Bounds along a uniform stretch of LiHe₂H⁶⁺ (line)

Two electrons move in the continuum around fixed nuclei: He(1), Li, He(2) and H lie on a line in that order, with spacing R. In atomic units Ĥ = h₁ + h₂ + 1/r₁₂ + 18.1666…/R, with h = −∇²/2 − 2/r_He(1) − 3/r_Li − 2/r_He(2) − 1/r_H, and the last term of Ĥ is the Coulomb energy among the centres. The point group is C∞v, of whose rotations about the z axis only multiples of 45° are used to sort the states. Enclose the lowest singlet and triplet at R = 0.8, 1.25 and 2, and the two-electron levels between those sizes.

Bounds are rounded outwards (lower ones down, upper ones up), with a²L rounded down and the tangents' coefficients up. Gaps come from the printed numbers.

Certified lower bounds on the lowest few levels of h are:

R | 1σ | 2σ | 3σ | 1π
0.8 | −10.197 | −7.123 | −5.430 | −4.891
1.25 | −8.151 | −5.789 | −5.091 | −3.995
2 | −6.763 | −4.529 | −4.226 | −3.146

The electrons' repulsion is positive, so filling those levels gives a lower bound, called bare. Bazley's bound restores part of the repulsion, by the Cauchy–Schwarz inequality 1/r₁₂ ≥ (Q r₁₂ Q)⁻¹ on a set Q of orbital pairs. Correlated Gaussians give the upper bound. If that lies below Bazley's bound ρ on the next level of the same symmetry (or a later one, if several are treated together), their residual, weighted by the inverse kinetic energy, gives a third lower bound (Temple and Lehmann). The lowest singlet has no node and so is totally symmetric, while for other spins the lower bounds are taken over every symmetry and Gaussians are tried in the likeliest. The leading configurations' weights are uncertified. These first tables omit the Coulomb energy among the centres, and give in brackets the gap to the upper bound as a share of the trial function's mean electron repulsion W.

R | lowest singlet found | W | bare | Bazley | ρ | best enclosure
0.8 | ¹Σ⁺ (1σ)² 98% | 1.631 | −20.394 | −18.755 (7.5%) | −16.063 | [−18.6331287, −18.6330449] (0.0051%)
1.25 | ¹Σ⁺ (1σ)² 95% | 1.481 | −16.302 | −14.768 (9.0%) | −13.031 | [−14.635103, −14.634993] (0.0074%)
2 | ¹Σ⁺ (1σ)² 95% | 1.529 | −13.526 | −11.962 (10%) | −10.743 | [−11.8069234, −11.8068722] (0.0033%)

R | lowest triplet found | W | bare | Bazley | ρ | best enclosure
0.8 | ³Σ⁺ 1σ 2σ over 99% | 0.932 | −17.320 | −16.382 (2.5%) | −14.742 | [−16.358903, −16.358559] (0.037%)
1.25 | ³Σ⁺ 1σ 2σ 99% | 0.737 | −13.940 | −13.189 (2.6%) | −12.5 | [−13.170571, −13.169960] (0.083%)
2 | ³Σ⁺ 1σ 2σ 99% | 0.513 | −11.292 | −10.771 (3.9%) | −10.46 | [−10.751293, −10.750816] (0.093%)

R | triplet − singlet with Bazley's bounds | with the best
0.8 | [2.2510449, 2.396441] | [2.2741419, 2.2745697]
1.25 | [1.445993, 1.598040] | [1.464422, 1.465143]
2 | [1.0358722, 1.211184] | [1.0555792, 1.0561074]

Scaling lengths by R turns R²Ĥ into a kinetic energy plus R times a fixed potential, so for the total energy R²E is concave. At each size a, adding the centres' unrounded energy gives totals L ≤ E ≤ U. Chords of a²L bound R²E from below, and the trial function, of kinetic energy T, gives the tangent a²T + a(U − T)R from above. U is raised by 0.0001, which covers the rounding of T for R ≥ a/2.

a | singlet [L, U] | T | a²L | tangent | halfway to the next size
0.8 | [4.0752, 4.0754] | 8.2556 | 2.6081 | 5.2836 − 3.3441R | E(1.025) ∈ [1.16, 1.77]
1.25 | [−0.1018, −0.1015] | 7.1329 | −0.1591 | 11.1452 − 9.0430R | E(1.625) ∈ [−2.10, −1.34]
2 | [−2.7236, −2.7234] | 7.1586 | −10.8944 | 28.6344 − 19.7640R | —

a | triplet [L, U] | T | a²L | tangent | halfway to the next size
0.8 | [6.3494, 6.3499] | 8.4349 | 4.0636 | 5.3984 − 1.6680R | E(1.025) ∈ [2.94, 3.52]
1.25 | [1.3627, 1.3635] | 6.9531 | 2.1292 | 10.8643 − 6.9870R | E(1.625) ∈ [−0.87, −0.18]
2 | [−1.6680, −1.6673] | 6.5831 | −6.6720 | 26.3324 − 16.5008R | —